A two-dimensional donor in a lens-shaped cavity and an electric field

Hard parabolas keep an electron to r + z < 3 and r − z < 4, with H = −½∇² − 1/r − z, in effective atomic units. Enclose E, the lowest level that is even in y, in the continuum (y, z) plane.

Bounds are rounded outwards (lower ones down, upper ones up), as are the least and greatest ratios before they are added. Gaps come from the printed numbers.

The cavity runs from z = −2 to 1.5, so the free atom gives E ≥ −2 − 1.5.

With ξ = r + z, η = r − z and ψ = f(ξ)g(η), r(H − ε)ψ/ψ = α(ξ) + β(η) − 1, where
  αf = −ξf″ − ½f′ + (−0.25ξ² − ½εξ)f,
  βg = −ηg″ − ½g′ + (0.25η² − ½εη)g.
For positive f and g that vanish at the wall, min α + min β ≥ 1 proves E ≥ ε, and max α + max β ≤ 1 proves E ≤ ε, since (H − ε)ψ/ψ then has one sign (Barta). Put ξ = 3t in f and η = 4t in g, with derivatives in t from now on. When a quotient's numerator and denominator are expanded in t^j(1 − t)^(n − j), it is a weighted mean of the ratios of their coefficients.

At ε = −2.5:
  αf = −(1/3)t f″ − (1/6)f′ + (3.75t − 2.25t²)f, and a finite α needs f″(1) = −½f′(1),
  f = (1 − t)(11 − 19t + 20t² − 10t³ + 2t⁴) = 11 − 30t + 39t² − 30t³ + 12t⁴ − 2t⁵,
  α = (5 + 7.25t − 55t² + 102.75t³ − 82.5t⁴ + 30t⁵ − 4.5t⁶)/(11 − 19t + 20t² − 10t³ + 2t⁴),
  with ratios 5/11 ≈ 0.4545, 37.25/47 ≈ 0.7926, 56.25/90 ≈ 0.6250, 55.25/100 ≈ 0.5525, 43.25/67 ≈ 0.6455, 19.5/25 ≈ 0.7800, 3/4 ≈ 0.7500.
  βg = −0.25t g″ − 0.125g′ + (5t + 4t²)g, and a finite β needs g″(1) = −½g′(1),
  g = (1 − t)(81 − 297t + 513t² − 521t³ + 327t⁴ − 119t⁵ + 20t⁶) = 81 − 378t + 810t² − 1034t³ + 848t⁴ − 446t⁵ + 139t⁶ − 20t⁷,
  β = (47.25 − 155.25t + 217.5t² − 212.5t³ + 366.25t⁴ − 676.5t⁵ + 713t⁶ − 376t⁷ + 80t⁸)/(81 − 297t + 513t² − 521t³ + 327t⁴ − 119t⁵ + 20t⁶),
  with ratios 47.25/81 ≈ 0.5833, 222.75/351 ≈ 0.6346, 453.75/702 ≈ 0.6464, 478.25/856 ≈ 0.5587, 440/692 ≈ 0.6358, 225.75/380 ≈ 0.5941, 81.25/141 ≈ 0.5762, 19.25/33 ≈ 0.5833, 3.75/4 ≈ 0.9375.
Since 0.454 + 0.558 > 1, E ≥ −2.5.

At ε = −1.5:
  αf = −(1/3)t f″ − (1/6)f′ + (2.25t − 2.25t²)f,
  f = (1 − t)(7 − 8t + 9t² − 5t³ + t⁴) = 7 − 15t + 17t² − 14t³ + 6t⁴ − t⁵,
  α = (2.5 + 1.25t − 13.25t² + 30.75t³ − 31.5t⁴ + 13.5t⁵ − 2.25t⁶)/(7 − 8t + 9t² − 5t³ + t⁴),
  with ratios 2.5/7 ≈ 0.3571, 16.25/34 ≈ 0.4779, 30.5/74 ≈ 0.4122, 40.25/91 ≈ 0.4423, 31.25/65 ≈ 0.4808, 11/25 ≈ 0.4400, 1/4 ≈ 0.2500.
  βg = −0.25t g″ − 0.125g′ + (3t + 4t²)g,
  g = (1 − t)(45 − 132t + 181t² − 143t³ + 71t⁴ − 22t⁵ + 4t⁶) = 45 − 177t + 313t² − 324t³ + 214t⁴ − 93t⁵ + 26t⁶ − 4t⁷,
  β = (22.125 − 77.625t + 178.875t² − 339.125t³ + 464t⁴ − 404.5t⁵ + 218t⁶ − 76t⁷ + 16t⁸)/(45 − 132t + 181t² − 143t³ + 71t⁴ − 22t⁵ + 4t⁶),
  with ratios 22.125/45 ≈ 0.4917, 99.375/228 ≈ 0.4359, 255/517 ≈ 0.4932, 343/691 ≈ 0.4964, 283.375/601 ≈ 0.4715, 159.875/352 ≈ 0.4542, 69.75/137 ≈ 0.5091, 13.75/33 ≈ 0.4167, 1.75/4 ≈ 0.4375.
Since 0.481 + 0.510 < 1, E ≤ −1.5.

Polynomials fitted to flatten α and β do better, and are checked exactly. Numerical solutions guide the fits and each ε. The ranges are taken at ε ≈ E, and gaps are relative to the free level's binding 2. Degrees 2, 3 and 4 gave no enclosure.
degree | range of α | range of β | lower | upper | relative gap | seconds
6 | 0.012 | 0.039 | −2.12 | −1.88 | 0.12 | 0.2
8 | 3.4e-4 | 7.4e-4 | −1.9973 | −1.9927 | 0.0023 | 0.1
11 | 7.0e-7 | 2.7e-6 | −1.994952 | −1.994937 | 7.5e-6 | 0.2
15 | 6.5e-11 | 1.2e-9 | −1.9949446679 | −1.9949446626 | 2.7e-9 | 0.2
α and β approach the separation constants 0.4607 and 0.5393 (uncertified).

Varying the coefficient of z:
coefficient of z | lower | upper
1 | −2.0491 | −2.0490
0 | −1.9703 | −1.9702
−1 | −1.9950 | −1.9949
−2 | −2.1100 | −2.1099
E is concave in that coefficient, so at −1 the chords give 0.024 ≤ ⟨z⟩ ≤ 0.116.